Concavity in a coupling for the four-state quantum Potts model on an open chain of three sites

The bonds ⟨ij⟩ are 1–2, 2–3. Each site has one of four colours. A bond with equal colours has energy J, and each change of one site's colour has amplitude −h. Bound the lowest eigenvalue E(J) over the whole range given, and at its midpoint the ground-state mean O of dH/dJ, which is the number of bonds with equal colours.
  (a) h = 1; −7 ≤ J ≤ −5
  (b) h = 1; 2 ≤ J ≤ 6
  (c) h = 1 on site 2 and 2 elsewhere; −5 ≤ J ≤ −3
  (d) h = 2 on site 2 and 3 elsewhere; 2 ≤ J ≤ 4

Bounds are rounded outwards (lower ones down, upper ones up). Percentages come from the rounded numbers as printed.

(a) No off-diagonal element is positive, so by Perron–Frobenius some ground state is nonnegative and has every symmetry. Up to the site permutation (1 3), and renaming the colours, the amplitudes (with their weights) are ψ₁ on AAA (4), ψ₂ on AAB (24), ψ₃ on ABA (12), ψ₄ on ABC (24). The weight w counts the configurations that share an amplitude. H is symmetric for the squared norm Σ wψ², and ⟨H⟩ = Σ wψ(Hψ)/Σ wψ². On the amplitudes, H acts as
  (Hψ)₁ = 2Jψ₁ − 6ψ₂ − 3ψ₃
  (Hψ)₂ = −ψ₁ + (−3 + J)ψ₂ − ψ₃ − 4ψ₄
  (Hψ)₃ = −ψ₁ − 2ψ₂ − 2ψ₃ − 4ψ₄
  (Hψ)₄ = −4ψ₂ − 2ψ₃ − 3ψ₄

For any positive ψ, the lowest level is a weighted average of the entry-by-entry ratios Hψ/ψ, as the overlap of ψ with that nonnegative ground state shows. So the least ratio is a lower bound (Barta). Barta's bound at the two ends:
  at J = −7, ψ = (57, 15, 8, 6) gives Hψ = (−912, −239, −127, −94) and E ≥ −16
  at J = −5, ψ = (57, 23, 14, 12) gives Hψ = (−750, −303, −179, −156) and E ≥ −303/23 ≥ −13.18
A minimum of linear functions is concave, so in between E lies above the chord through these bounds: E ≥ −6.13 + 1.41J.

The trial state (15, 5, 3, 2) gives
  E ≤ [−2340 − 4920 − 1404 − 1536 + (1800 + 600)J]/(900 + 600 + 108 + 96) = (−10200 + 2400J)/1704,
so −14.590 ≤ E(−6) ≤ −14.43. The midpoint's ground state is a trial state at both ends, so E(midpoint ± s) ≤ E(midpoint) ± sO. Thus (−13.18 + 14.43) ≤ O ≤ (−14.43 + 16), or 1.250 ≤ O ≤ 1.570. Numerically (uncertified) E(−6) ≈ −14.457 and O ≈ 1.427, so the range is 22% of |O|.

(b) Now
  (Hψ)₁ = 2Jψ₁ − 6ψ₂ − 3ψ₃
  (Hψ)₂ = −ψ₁ + (−3 + J)ψ₂ − ψ₃ − 4ψ₄
  (Hψ)₃ = −ψ₁ − 2ψ₂ − 2ψ₃ − 4ψ₄
  (Hψ)₄ = −4ψ₂ − 2ψ₃ − 3ψ₄

Barta's bound at the two ends:
  at J = 2, ψ = (37, 45, 58, 57) gives Hψ = (−296, −368, −471, −467) and E ≥ −467/57 ≥ −8.20
  at J = 6, ψ = (18, 29, 57, 55) gives Hψ = (−129, −208, −410, −395) and E ≥ −410/57 ≥ −7.20
The chord gives E ≥ −8.7 + 0.25J.

The trial state (5, 7, 11, 11) gives
  E ≤ [−1500 − 13608 − 11220 − 21912 + (200 + 1176)J]/(100 + 1176 + 1452 + 2904) = (−48240 + 1376J)/5632,
so −7.700 ≤ E(4) ≤ −7.58. The ends then give (−7.2 + 7.58)/2 ≤ O ≤ (−7.58 + 8.2)/2, or 0.190 ≤ O ≤ 0.310. Numerically E(4) ≈ −7.589 and O ≈ 0.240, so the range is 50% of |O|.

(c) Now
  (Hψ)₁ = 2Jψ₁ − 12ψ₂ − 3ψ₃
  (Hψ)₂ = −2ψ₁ + (−5 + J)ψ₂ − 2ψ₃ − 6ψ₄
  (Hψ)₃ = −ψ₁ − 4ψ₂ − 2ψ₃ − 8ψ₄
  (Hψ)₄ = −6ψ₂ − 4ψ₃ − 5ψ₄

Barta's bound at the two ends:
  at J = −5, ψ = (51, 31, 21, 20) gives Hψ = (−945, −574, −377, −370) and E ≥ −315/17 ≥ −18.53
  at J = −3, ψ = (53, 40, 31, 31) gives Hψ = (−891, −674, −523, −519) and E ≥ −523/31 ≥ −16.88
The chord gives E ≥ −14.405 + 0.825J.

The trial state (15, 10, 7, 7) gives
  E ≤ [−8460 − 32640 − 10500 − 20664 + (1800 + 2400)J]/(900 + 2400 + 588 + 1176) = (−72264 + 4200J)/5064,
so −17.705 ≤ E(−4) ≤ −17.58. The ends then give (−16.88 + 17.58) ≤ O ≤ (−17.58 + 18.53), or 0.700 ≤ O ≤ 0.950. Numerically E(−4) ≈ −17.589 and O ≈ 0.817, so the range is 31% of |O|.

(d) Now
  (Hψ)₁ = 2Jψ₁ − 18ψ₂ − 6ψ₃
  (Hψ)₂ = −3ψ₁ + (−8 + J)ψ₂ − 3ψ₃ − 10ψ₄
  (Hψ)₃ = −2ψ₁ − 6ψ₂ − 4ψ₃ − 12ψ₄
  (Hψ)₄ = −10ψ₂ − 6ψ₃ − 8ψ₄

Barta's bound at the two ends:
  at J = 2, ψ = (44, 48, 53, 53) gives Hψ = (−1006, −1109, −1224, −1222) and E ≥ −1109/48 ≥ −23.11
  at J = 4, ψ = (31, 37, 45, 45) gives Hψ = (−688, −826, −1004, −1000) and E ≥ −826/37 ≥ −22.33
The chord gives E ≥ −23.89 + 0.39J.

The trial state (11, 13, 15, 15) gives
  E ≤ [−14256 − 103584 − 61200 − 122400 + (968 + 4056)J]/(484 + 4056 + 2700 + 5400) = (−301440 + 5024J)/12640,
so −22.720 ≤ E(3) ≤ −22.65. The ends then give (−22.33 + 22.65) ≤ O ≤ (−22.65 + 23.11), or 0.320 ≤ O ≤ 0.460. Numerically E(3) ≈ −22.657 and O ≈ 0.399, so the range is 35% of |O|.